Error bounds on the B2–O3 π bond order in boroxine

Boroxine, B₃H₃O₃, is the planar ring O–BH–O–BH–O–BH, numbered 1 to 6 in that order. The ring atoms lie on a circle in the yz plane, with z pointing from its centre to O1 and numbers increasing from +z towards +y, and outside bonds are radial. Its bonds, and their symmetric copies, are O1–B2 = 1.37 and B–H = 1.19 Å. Ĥ is the Coulomb Hamiltonian of 6 π electrons (36 more are frozen) in 6 orbitals: π₁² π₂² π₃² of Hartree–Fock (RHF) in cc-pVDZ, and the 3 virtual π combinations closest to the STO-3G space. Its rounded integrals define a finite-basis problem, not the continuum one. Energies are in mEh, with totals counted from E(RHF) = −300.708 Eh. The Fock levels are π₁ −640, π₂ −544, π₃ −544, π₄ 231, π₅ 231 and π₆ 352. Percentages are uncertified weights of vectors in excitations i → a of the RHF determinant (only the largest are listed).

ψ is the lowest of 95 ¹A₁ states (in C₂v), and A is the B2–O3 π bond order, ½(u†v + v†u) summed over spin, for their atomic p_x orbitals u and v, averaged over its C₂v images. Operators are projected on these states. Atomic orbitals are the valence STO-3G functions, projected on the active orbitals and Löwdin-orthogonalized. Enclose ⟨A⟩ in ψ from the means E, a and standard deviations σ, Δ of Ĥ, A in trial states φ: the normalized Møller–Plesset wavefunctions through a given order. A sharp floor under the second level may be used. Bounds are rounded outwards. Widths are taken from the printed bounds; other table entries, intermediate steps and diagnostics use unrounded values.

As an exception, ratios quoted in the text come from the printed numbers. Bounds on sin θ and the margin after ± are rounded up, and the worst-case cos θ down.

The one-electron matrix of A has the rounded eigenvalues −0.25 (×2), 0 (×2), 0.25 (×2). Filling the unrounded ones from either end with 3 pairs gives A₋ = −1 ≤ A ≤ A₊ = 1. Shell by shell, RHF gives 2×0.1528 (π₁) + 2×0.1518 (π₂) − 2×0.0506 (π₃) ≈ 0.508. The determinant's Δ² = 2×0.199² (π₂ → π₄) + 2×0.114² (π₁ → π₅) + 2×0.114² (π₃ → π₆) + 2×0.0667² (π₁ → π₆) + 2×0.0662² (π₃ → π₅) ≈ 0.386², and its σ² = 145² is 14% π₁ π₂ → π₄ π₆, 14% π₁ π₃ → π₅ π₆ and 11% π₃² → π₆². The second ¹A₁ level (42% π₃ → π₅), rounded down, is β = 461. A verified Cholesky factorization of Ĥ − β plus a rank-one term proves that only ψ lies below it (this step needs the whole matrix, and is not timed below).

Write ψ = φ cos θ + χ sin θ, with χ ⊥ φ. Any admixture of levels above β adds to the spread of φ's energy, so (Temple, Eckart) tan θ ≤ σ/(β − E), which for order 1 is 41.01/(461 + 14.5): at worst, sin θ = 0.0860 and cos θ = 0.9962. If B ⪰ 0 has mean b in φ, Cauchy–Schwarz gives ⟨B⟩ ≥ ⟨ψ|B|φ⟩²/b ≥ (b cos θ − Δ sin θ)²/b for a positive bracket (Weinhold). Here a = 0.505 and Δ = 0.3741. For B = A + 1 the bracket is 1.505×0.9962 − 0.3741×0.0860 = 1.467, so ⟨A⟩ ≥ −1 + 1.467²/1.505 ≈ 0.4. For B = 1 − A the bracket is 0.495×0.9962 − 0.3741×0.0860 = 0.461, so ⟨A⟩ ≤ 1 − 0.461²/0.495 ≈ 0.58. Without Δ, the bound a ± (A₊ − A₋) sin θ = 0.505 ± 0.172 is 2.3 times as wide.

The same steps for each trial state, with the milliseconds taken to find it, give:
φ | dimension | ms | E | σ | a | Δ | sin θ ≤ | lower | upper
RHF | 1 | <0.1 | 0.0 | 145 | 0.508 | 0.386 | 0.300 | 0.16 | 0.75
order 1 | 31 | <0.1 | −14.5 | 41.0 | 0.505 | 0.374 | 0.0860 | 0.43 | 0.58
order 2 | 89 | 0.1 | −16.0 | 19.8 | 0.510 | 0.370 | 0.0416 | 0.476 | 0.542
order 3 | 95 | 0.2 | −16.4 | 10.7 | 0.513 | 0.367 | 0.0224 | 0.495 | 0.530
order 4 | 95 | 0.2 | −16.5 | 5.96 | 0.514 | 0.366 | 0.0125 | 0.504 | 0.524
order 6 | 95 | 0.3 | −16.6 | 1.92 | 0.5149 | 0.365 | 0.00403 | 0.5119 | 0.5179
order 8 | 95 | 0.3 | −16.6 | 0.621 | 0.5151 | 0.365 | 0.00131 | 0.5141 | 0.5161

The RHF value, 0.50784, is first excluded by order 6, and order 8 proves that correlation in this space raises ⟨A⟩ by 0.0062 to 0.0083. The width at order 8 is 27% of 0.00739, the distance from RHF's 0.50784 to the uncertified true 0.51523.

Diagonalization (uncertified) gives E₀ = −16.58 and ⟨A⟩ = 0.51523, and locates the slack. For some of the trial states, the table compares the bound on sin θ that an exact E₀ would allow with the true value, and then shows what the error χ is made of and how much it changes ⟨A⟩:
φ | E − E₀ | Eckart's √((E − E₀)/(β − E₀)) | true sin θ | χ | cosine of χ and (A − a)φ | linear term, sin 2θ ⟨χ, Aφ⟩ | ⟨A⟩ − a
order 1 | 2.1 | 0.067 | 0.057 | 48% singles | 0.25 | 0.011 | 0.0099
order 2 | 0.54 | 0.034 | 0.030 | 48% singles | 0.24 | 0.0053 | 0.0051
order 3 | 0.15 | 0.018 | 0.016 | 43% singles | 0.22 | 0.0026 | 0.0025
order 4 | 0.047 | 0.0099 | 0.0086 | 43% doubles | 0.21 | 0.0013 | 0.0013
order 6 | 0.0046 | 0.0031 | 0.0026 | 45% doubles | 0.19 | 0.00035 | 0.00035

At order 2, the bound on sin θ is 1.4 times the truth: it allows for an error only 478 above E₀, while the root-mean-square excitation is 669.

With order 8's sin θ ≤ 0.00131, other observables are bounded too:
observable | range | RHF | a | Δ | lower | upper
O1–O3 spin correlation, the scalar product of the π spins on the two atoms, averaged over its C₂v images | [−0.5, 0.25] | −0.0065 | −0.00463 | 0.106 | −0.00491 | −0.00435
π population of O3, the number of electrons in its atomic orbital, averaged over its C₂v images | [0, 2] | 1.6631 | 1.6351 | 0.362 | 1.6341 | 1.6361